Bounds on the lowest ²Σu⁺ and ⁴Σu⁺ levels of CH₂⁵⁺ (line, R = 1 bohr)

Three electrons move in the continuum around fixed nuclei: H(1), C and H(2) lie on a line in that order, with spacing R, where R = 1. In atomic units Ĥ = h₁ + h₂ + h₃ + 1/r₁₂ + 1/r₁₃ + 1/r₂₃, with h = −∇²/2 − 1/r_H(1) − 6/r_C − 1/r_H(2). Energies omit the nuclear repulsion, 2·6/1 + 1/2 = 12.5. The point group is D∞h, of whose rotations about the z axis only multiples of 45° are used to sort the states. In each of the sectors ²Σu⁺ (transforming like z) and ⁴Σu⁺, the levels are E₀ ≤ E₁ ≤ …, with each multiplet counted once. Enclose E₀.

Bounds are rounded outwards (lower ones and ρ down, upper ones up). Percentage gaps come from the printed numbers.

The simplest bound unites the centres. With the hydrogen-like g_A = −∇²/2 − 8/r_A, h = (1/8)g_H(1) + (3/4)g_C + (1/8)g_H(2), so dropping the repulsion and filling each g's shells gives at least −72 for doublets (1s² 2s) and −48 for quartets (1s 2s 2p). The states of h below −1.65 are counted by the eigenvalues above 1 of its Birman–Schwinger kernel. Expanding that in 1950 Sturmians, with a bound on the rest, shows that eigenvalue number 31 is at most 0.914, so there are only 30: 6×σg + 4×σu + 4×πu + 2×πg + 2×δg + δu + φu. Gaussian orbitals |i⟩ approximate those, and 2×πu + 3×σg + 2×σu + πg + δg more allow for correlation. Bounds on their residuals prove h ≥ Σ eᵢ|i⟩⟨i| − 1.65(1 − P), where P projects on all 43. These are the main ones used below, with their radius about the centre of charge, their mean inverse distance from each kind of centre (which shows where they sit) and their e:

orbital | √⟨r²⟩ | ⟨1/r_H(1)⟩ | ⟨1/r_C⟩ | e
1σg | 0.289 | 1.00 | 6.00 | −20.002
1σu | 0.876 | 1.24 | 1.51 | −6.873
2σg | 1.02 | 1.06 | 1.57 | −6.438
1πu | 0.856 | 0.87 | 1.58 | −6.214
3σg | 1.4 | 1.03 | 0.91 | −3.840
1πg | 1.5 | 0.77 | 0.81 | −3.418
2σu | 1.8 | 0.77 | 0.87 | −3.343
1δg | 1.6 | 0.62 | 0.78 | −3.181
4σg | 2.1 | 0.58 | 0.78 | −3.077
3σu | 2.2 | 0.66 | 0.56 | −2.177
4σu | 3.2 | 0.43 | 0.48 | −1.897

Without repulsion a configuration has its bare energy, the sum of its e. Bazley's projection restores part of the repulsion: by Cauchy–Schwarz, 1/r₁₂ is at least the operator that is (Q r₁₂ Q)⁻¹ on a set Q of orbital pairs and 0 elsewhere. One use of it is to split Ĥ into pairs, as half the sum of hᵢ + hⱼ + 2/rᵢⱼ. Each term is then above −24.389 (³Σu⁺) as a triplet and −33.566 (¹Σg⁺) as a singlet. That gives (3/4)(−24.389 − 33.566) ≥ −43.467 for doublets, which have on average 3/2 pairs of each kind, and (3/2)(−24.389) ≥ −36.584 for quartets, whose three pairs are all triplets. With the three projected repulsions kept together, a state with an electron outside P is only known to lie above the other two electrons' bound plus that electron's −1.65. That is a ceiling on the bounds, at −36.691 − 1.65 = −38.341 for doublets and −25.580 − 1.65 = −27.230 for quartets. With all pairs in Q, the sectors with the lowest bounds are:

sector | lowest configuration | bare | configurations | E₀ ≥
²Σu⁺ | (1σg)² 1σu | −20.002 − 20.002 − 6.873 = −46.877 | 1454 | −41.041
²Σg⁺ | (1σg)² 2σg | −20.002 − 20.002 − 6.438 = −46.442 | 1536 | −40.879
²Πu | (1σg)² 1πu | −20.002 − 20.002 − 6.214 = −46.218 | 2267 | −40.325
²Πg | (1σg)² 1πg | −20.002 − 20.002 − 3.418 = −43.422 | 2115 | −38.683
²Δg | (1σg)² 1δg | −20.002 − 20.002 − 3.181 = −43.185 | 1712 | −38.519
⁴Σu⁺ | 1σg 1σu 2σg | −20.002 − 6.873 − 6.438 = −33.313 | 638 | −30.196
⁴Πg | 1σg 1σu 1πu | −20.002 − 6.873 − 6.214 = −33.089 | 1020 | −29.579
⁴Πu | 1σg 2σg 1πu | −20.002 − 6.438 − 6.214 = −32.654 | 1050 | −29.443
⁴Σg⁻ | 1σg (1πu)² | −20.002 − 6.214 − 6.214 = −32.430 | 534 | −28.876
⁴Σg⁺ | 1σg 2σg 3σg | −20.002 − 6.438 − 3.840 = −30.280 | 627 | −27.726

The next bare energies in ²Σu⁺ are (1σg)² 2σu at −43.347, (1σg)² 3σu at −42.181 and (1σg)² 4σu at −41.901. The next bare energies in ⁴Σu⁺ are 1σg 1σu 3σg at −30.715, 1σg 1σu 4σg at −29.952 and 1σg 2σg 2σu at −29.783. With Q limited to pairs of the lowest orbitals (30 s in all), the ceiling and the first two levels' bounds are:

orbitals | ²Σu⁺ ceiling | E₀ ≥ | E₁ ≥ | ⁴Σu⁺ ceiling | E₀ ≥ | E₁ ≥
2 | −38.908 | −41.811 | −40.602 | −28.091 | −32.170 | −29.785
3 | −38.822 | −41.715 | −40.516 | −27.867 | −30.469 | −29.636
5 | −38.817 | −41.709 | −40.511 | −27.372 | −30.469 | −29.563
8 | −38.812 | −41.699 | −40.506 | −27.370 | −30.459 | −28.798
12 | −38.786 | −41.608 | −39.314 | −27.320 | −30.373 | −28.111
18 | −38.782 | −41.599 | −39.155 | −27.318 | −30.368 | −28.081
30 | −38.769 | −41.571 | −39.129 | −27.306 | −30.345 | −28.068
35 | −38.665 | −41.443 | −39.007 | −27.289 | −30.292 | −28.019
43 | −38.341 | −41.041 | −38.633 | −27.230 | −30.196 | −27.957

For a normalized ψ of K symmetrized correlated Gaussians, λ = ⟨Ĥ⟩ is an upper bound and r = (Ĥ − λ)ψ is the residual. If λ < ρ ≤ E₁, then (Ĥ − E₀)(Ĥ − ρ) ≥ 0, which gives Temple's E₀ ≥ λ − ‖r‖²/(ρ − λ). Even with half its kinetic energy, h is certified to stay above −40. So with T the electrons' kinetic energy and any s > 0, Ĥ + c ≥ (T + s)/2 for c = 120 + s/2. Dividing the product by Ĥ + c discounts the residual's short wavelengths, and gives the weighted bound E₀ ≥ λ − μ(ρ + c)/(ρ − λ) for a certified μ ≥ 2⟨r|(T + s)⁻¹|r⟩. Both norms are rounded up far enough to cover the rounding of λ.

²Σu⁺ has ρ = −38.64, s = 50 and c = 145:

K | λ | ‖r‖² | μ | Temple's bound | weighted bound | seconds
2 | −39.780 | 631 | 1.50 | −593.3 | −179.728 | 0.1
4 | −40.337 | 433 | 0.581 | −295.5 | −76.752 | 0.3
8 | −40.619 | 221 | 0.163 | −152.3 | −49.380 | 0.6
16 | −40.697 | 167 | 0.0531 | −121.9 | −43.443 | 1.8
32 | −40.721 | 82.1 | 0.0117 | −80.2 | −41.319 | 5.3
64 | −40.726 | 39.7 | 0.00217 | −59.8 | −40.837 | 19
128 | −40.7270 | 20.2 | 0.000369 | −50.41 | −40.7459 | 73

In the last row ρ − λ = 2.0870, so the weighted bound subtracts 0.000369·106.36/2.0870 ≤ 0.0189.

⁴Σu⁺ has ρ = −27.957, s = 50 and c = 145:

K | λ | ‖r‖² | μ | Temple's bound | weighted bound | seconds
2 | −29.424 | 402 | 1.06 | −303.5 | −113.995 | 0.2
4 | −29.913 | 287 | 0.330 | −176.7 | −49.660 | 0.3
8 | −30.087 | 188 | 0.110 | −118.4 | −36.132 | 0.8
16 | −30.145 | 104 | 0.0308 | −77.7 | −31.793 | 2.0
32 | −30.161 | 52.7 | 0.00861 | −54.1 | −30.619 | 6.1
64 | −30.1658 | 27.7 | 0.00180 | −42.8 | −30.2612 | 20
128 | −30.1666 | 14.8 | 0.000318 | −36.87 | −30.1835 | 76

In the last row ρ − λ = 2.2096, so the weighted bound subtracts 0.000318·117.043/2.2096 ≤ 0.0169.

Here are the lower bounds together. In brackets is each one's gap to the best upper bound, relative to the ionization energy (the ion's ground energy, from a separate trial function, less this level's upper bound: −36.408 + 40.727 = 4.319 for ²Σu⁺) and the mean electron repulsion (2.959 for ⁴Σu⁺).

method | ²Σu⁺ | ⁴Σu⁺
united centres | −72 (724%) | −48 (603%)
bare | −46.877 (142%) | −33.313 (106%)
pairs | −43.467 (63%) | −36.584 (217%)
Bazley, 43 orbitals | −41.041 (7.3%) | −30.196 (0.99%)
Temple | −50.41 (224%) | −36.87 (227%)
weighted | −40.7459 (0.44%) | −30.1835 (0.57%)
E₀ ∈ | [−40.7459, −40.7270] | [−30.1835, −30.1666]

⁴Σu⁺ − ²Σu⁺ is in [10.5435, 10.5793], and the first row whose bound on ⁴Σu⁺ proves that order is "bare". Adding 12.5 for the centres puts ²Σu⁺ above −28.246, at least 4.601 above separated ground-state C⁴⁺ + H + H⁺ (at most −(6 − 5/16)² − 1/2 ≤ −32.847, by a screened 1s² trial function). Adding 12.5 for the centres puts ⁴Σu⁺ above −17.684, at least 1.316 above separated ground-state C⁵⁺ + H + H (−18 − 1/2 − 1/2 = −19). With only ²Σg⁺ ≥ −40.879 from Bazley's projection, this does not prove ²Σu⁺ to be the lowest doublet. The lowest quartet is ⁴Σu⁺, as the same methods give ⁴Πg ≥ −29.579, ⁴Πu ≥ −29.443, ⁴Σg⁻ ≥ −28.876 and at least −27.726 in every other sector. The last trial functions have these means, which are not bounds (Σ runs over the electrons or their pairs, and equivalent centres are averaged):

state | kinetic energy | r₁₂ | Σ1/rᵢⱼ | Σ1/r_H(1) | Σ1/r_C
²Σu⁺ | 35.250 | 0.831 | 5.722 | 3.227 | 12.541
⁴Σu⁺ | 25.382 | 1.25 | 2.959 | 3.290 | 8.654